Exact dimer ground states of a spin-(½, ½, 1, 1) chain with two dimers per cell

Each cell n ∈ ℤ has spins aₙ, bₙ, cₙ and dₙ of lengths ½, ½, 1 and 1 (ħ = 1), in that order. With Tₙ = aₙ + bₙ and Uₙ = cₙ + dₙ,

H = D + λV, D = Σₙ [0.5 Tₙ² + 0.5 Uₙ²], V = Σₙ [bₙ·Tₙ₊₁ + dₙ·Tₙ₊₁ + dₙ·Tₙ].

Singlets on these dimers have energy 0. Bracket the range −λ₋ ≤ λ ≤ λ₊ in which no state is lower.

Bounds are rounded outwards (lower ones down, upper ones up), but values after ≈ are rounded to the nearest. Percentages come from the printed bounds.

If C is a spin, or a sum of spins, outside a dimer of total spin T, and has length at most ℓ, then −r T²/2 ≤ C·T ≤ ℓ T²/2, with r = 1 for ℓ = ½ and ℓ + 1 otherwise, the triplet being the worst case. H ≥ 0 as long as each dimer's term in D pays for its terms in λV.

For λ > 0, the terms of V, grouped by dimer, obey (bₙ₋₁ + dₙ₋₁ + dₙ)·Tₙ ≥ −(7/2) Tₙ²/2, so λ₊ ≥ 2/7. H is also the sum of the translates of

0.17 T₁² + 0.33 T₂² + 0.5 U₁² + λ[b₁·T₂ + d₁·T₂ + d₁·T₁],

which on a₁…b₂ first turns negative at |λ| = 0.9335 for total spin 0, 0.5124 for 1, 0.7629 for 2 and 6.5736 for 3 (and no sooner for any other), so λ₊ ≥ 0.512.

Any state with ⟨λV⟩ < 0 wins once |λ| > ⟨D⟩/|⟨V⟩|. Trial states that gained little or nothing are left out. As a product state that repeats every two cells, couple a₁ with b₁ to a singlet, so that ⟨a₁·b₁⟩ = −3/4; couple c₁ + a₂ (spin 3/2) with d₁ to total spin ½, pointing up, so that ⟨c₁·d₁⟩ = −5/3, ⟨d₁·a₂⟩ = −5/6, ⟨cᶻ₁⟩ = 5/9, ⟨aᶻ₂⟩ = 5/18 and ⟨dᶻ₁⟩ = −1/3; couple b₂ + c₂ (spin 3/2) with d₂ to total spin ½, pointing up, so that ⟨b₂·d₂⟩ = −5/6, ⟨c₂·d₂⟩ = −5/3, ⟨bᶻ₂⟩ = 5/18, ⟨cᶻ₂⟩ = 5/9 and ⟨dᶻ₂⟩ = −1/3. Per cell this has ⟨D⟩ = 121/162 and ⟨V⟩ = −25/27, so λ₊ ≤ 121/150 ≈ 0.8067. The best state of a finite run, with singlets elsewhere, gives λ₊ ≤ 0.6717 on c₁…d₂ (total spin 1) and 0.5971 on a₁…d₂ (1). Matrix-product states of bond dimension χ give λ₊ ≤ 0.6572/1.1449 ≤ 0.5741 (χ = 8) and 0.6449/1.1345 ≤ 0.5685 (χ = 16). The shares printed above for a₁…b₂ are rounded, so its optimized bound below is higher. Sharing each term among its copies in a cluster, equally or optimally, gives these lower bounds on λ₊:

best cluster tried of each length | equal shares | optimized | short of 0.5685 by | time
a₁…b₂ | 0.462 | 0.5129 | 9.8% | 0.03 s
a₁…c₂ | 0.462 | 0.5129 | 9.8% | 0.05 s
c₁…b₃ | 0.432 | 0.5129 | 9.8% | 0.1 s
b₁…b₃ | 0.349 | 0.520 | 8.5% | 0.4 s
a₁…b₃ | 0.452 | 0.540 | 5.0% | 2 s

So 0.54 ≤ λ₊ ≤ 0.5685. The lower bound comes from the row a₁…b₃, and the upper from the state with χ = 16, by separate certificates that are not printed.

For λ < 0, the terms of −V, grouped by dimer, obey −(bₙ₋₁ + dₙ₋₁ + dₙ)·Tₙ ≥ −(5/2) Tₙ²/2, so λ₋ ≥ 2/5. H is also the sum of the translates of

0.25 T₁² + 0.25 T₂² + 0.5 U₁² + λ[b₁·T₂ + d₁·T₂ + d₁·T₁],

which on a₁…b₂ first turns negative at |λ| = 0.6091 for total spin 1, 0.5771 for 2, 0.9736 for 3 and 1.6000 for 4 (and no sooner for any other), so λ₋ ≥ 0.577.

As a product state that repeats every cell, couple d₁ + a₂ (spin 3/2) with c₁ to total spin ½, pointing up, so that ⟨c₁·d₁⟩ = −5/3, ⟨c₁·a₂⟩ = −5/6, ⟨dᶻ₁⟩ = 5/9, ⟨aᶻ₂⟩ = 5/18 and ⟨cᶻ₁⟩ = −1/3; point b₁ up. Per cell this has ⟨D⟩ = 11/9 and ⟨V⟩ = 259/162, so λ₋ ≤ 198/259 ≈ 0.7645. Finite runs give λ₋ ≤ 0.7493 on a₁…d₂ (total spin 1). Matrix-product states give λ₋ ≤ 1.3760/2.2920 ≤ 0.6004 (χ = 4) and 1.2918/2.1848 ≤ 0.5913 (χ = 8). Clusters give these lower bounds on λ₋:

best cluster tried of each length | equal shares | optimized | short of 0.5913 by | time
a₁…b₂ | 0.577 | 0.577 | 2.4% | 0.03 s
a₁…c₂ | 0.577 | 0.577 | 2.4% | 0.05 s
c₁…b₃ | 0.559 | 0.578 | 2.2% | 0.2 s
b₁…b₃ | 0.472 | 0.5826 | 1.5% | 0.7 s
a₁…b₃ | 0.556 | 0.5849 | 1.1% | 3 s

So 0.5849 ≤ λ₋ ≤ 0.5913. The lower bound comes from the row a₁…b₃, and the upper from the state with χ = 8, by separate certificates that are not printed.